Anisotropic two-photon Rabi model: bounds on ⟨σz⟩

A doublet (σz = ±1, σ₊ = σ₋† = |↑⟩⟨↓|) couples to an untruncated oscillator a. In units of a's quantum,
H = a†a + 0.25σz + 0.1(a²σ₊ + a†²σ₋) + 0.25(a†²σ₊ + a²σ₋).
Enclose ⟨σz⟩ in the lowest of the states that H connects to |0,↑⟩ (no quanta).

Bounds are rounded outwards (lower ones down, upper ones up), and pivots are rounded down. Widths come from the printed numbers.

a²σ₋ annihilates |0,↑⟩, and a†²σ₋ and a†²σ₊ alternately generate |0,↑⟩, |2,↓⟩, |4,↑⟩, |6,↓⟩, |8,↑⟩, …. In this chain d(n) = ⟨n|H|n⟩ and β(n) = ⟨n−1|H|n⟩², counting sites from 0.
|4j,↑⟩: d(2j) = 4j + 0.25, β(2j) = 0.0625(4j)(4j−1).
|4j+2,↓⟩: d(2j+1) = (4j+2) − 0.25 = 4j + 1.75, β(2j+1) = 0.01(4j+2)(4j+1).
Thus d = 0.25, 1.75, 4.25, 5.75, 8.25, 9.75, 12.25, 13.75, … and β = 0, 0.02, 0.75, 0.3, 3.5, 0.9, 8.25, 1.82, ….

The lowest state is a trial state for H + εσz, whose lowest level therefore obeys E(ε) ≤ E(0) + ε⟨σz⟩. So E(0) is needed from above, and E(±ε) from below. The state ψ = (50, −5, 1) has Σψ² = 2526 and Σdψ² = 625 + 43.75 + 4.25 = 673, and the links subtract 2(250√0.02 + 5√0.75) ≥ 79.37, so ⟨H⟩ ≤ (673 − 79.37)/2526 ≤ 0.2351. Its own value of σz, (2500 − 25 + 1)/2526 ≈ 0.980, is no bound.

For ε = 0.05, d(2j) = 4j + 0.3 and d(2j+1) = 4j + 1.7. For any weight q > 0, a link can lower the energy by at most qψ(n)² + (β/q)ψ(n−1)², by a completed square. So H ≥ diag R, with R(n) = d(n) − q(n) − β(n+1)/q(n+1) and q(0) = 0. The weights q(2j) = 0.625(4j) and q(2j+1) = 0.625(4j+2) give
R(2j) = 4j + 0.3 − 0.625(4j) − 0.016(4j+1) = 1.436j + 0.284,
R(2j+1) = 4j + 1.7 − 0.625(4j+2) − 0.1(4j+3) = 1.1j + 0.15.
Beyond site 3, R(n) ≥ R(5) = 2.35 ≥ x = 0.2835, so there the pivots of H − x, eliminated inwards by p(n) = d(n) − x − β(n+1)/p(n+1), are at least q(n). From q(4) = 5, rounding down:
p(3): 5.4165 − 3.5/5 → 4.7165
p(2): 4.0165 − 0.3/4.7165 → 3.9528
p(1): 1.4165 − 0.75/3.9528 → 1.2267
p(0): 0.0165 − 0.02/1.2267 → 0.0001
All are positive, so E(0.05) ≥ 0.2835.

For ε = −0.05, d(2j) = 4j + 0.2 and d(2j+1) = 4j + 1.8. The same q gives R(2j) = 1.436j + 0.184 and R(2j+1) = 1.1j + 0.25. Beyond site 3, R(n) ≥ R(5) = 2.45 ≥ x = 0.1858, and from q(4) = 5:
p(3): 5.6142 − 3.5/5 → 4.9142
p(2): 4.0142 − 0.3/4.9142 → 3.9531
p(1): 1.6142 − 0.75/3.9531 → 1.4244
p(0): 0.0142 − 0.02/1.4244 → 0.0001
So E(−0.05) ≥ 0.1858.

Hence ⟨σz⟩ ≥ (0.2835 − 0.2351)/0.05 = 0.968 and ⟨σz⟩ ≤ (0.2351 − 0.1858)/0.05 = 0.986. With more digits in the energies:
last site kept | ε | lower | upper | width/range of σz
1 | ±0.1 | 0.936 | 1.010 | 0.037
1 | ±0.01 | 0.65 | 1.30 | 0.33
1 | ±0.001 | −2.26 | 4.20 | 3.2
3 | ±0.1 | 0.9735 | 0.9805 | 0.0035
3 | ±0.01 | 0.9767 | 0.9783 | 8.0e-4
3 | ±0.001 | 0.9731 | 0.9818 | 0.0044
6 | ±0.1 | 0.9736 | 0.9804 | 0.0034
6 | ±0.01 | 0.97715 | 0.97782 | 3.4e-4
6 | ±0.001 | 0.977455 | 0.977523 | 3.4e-5

The curvature −E″(0) ≈ 0.066 adds about 0.066|ε| to the width at small ε, while errors in the energies are divided by |ε|. From the row with last site 6 and ε = ±0.001, 0.977455 ≤ ⟨σz⟩ ≤ 0.977523.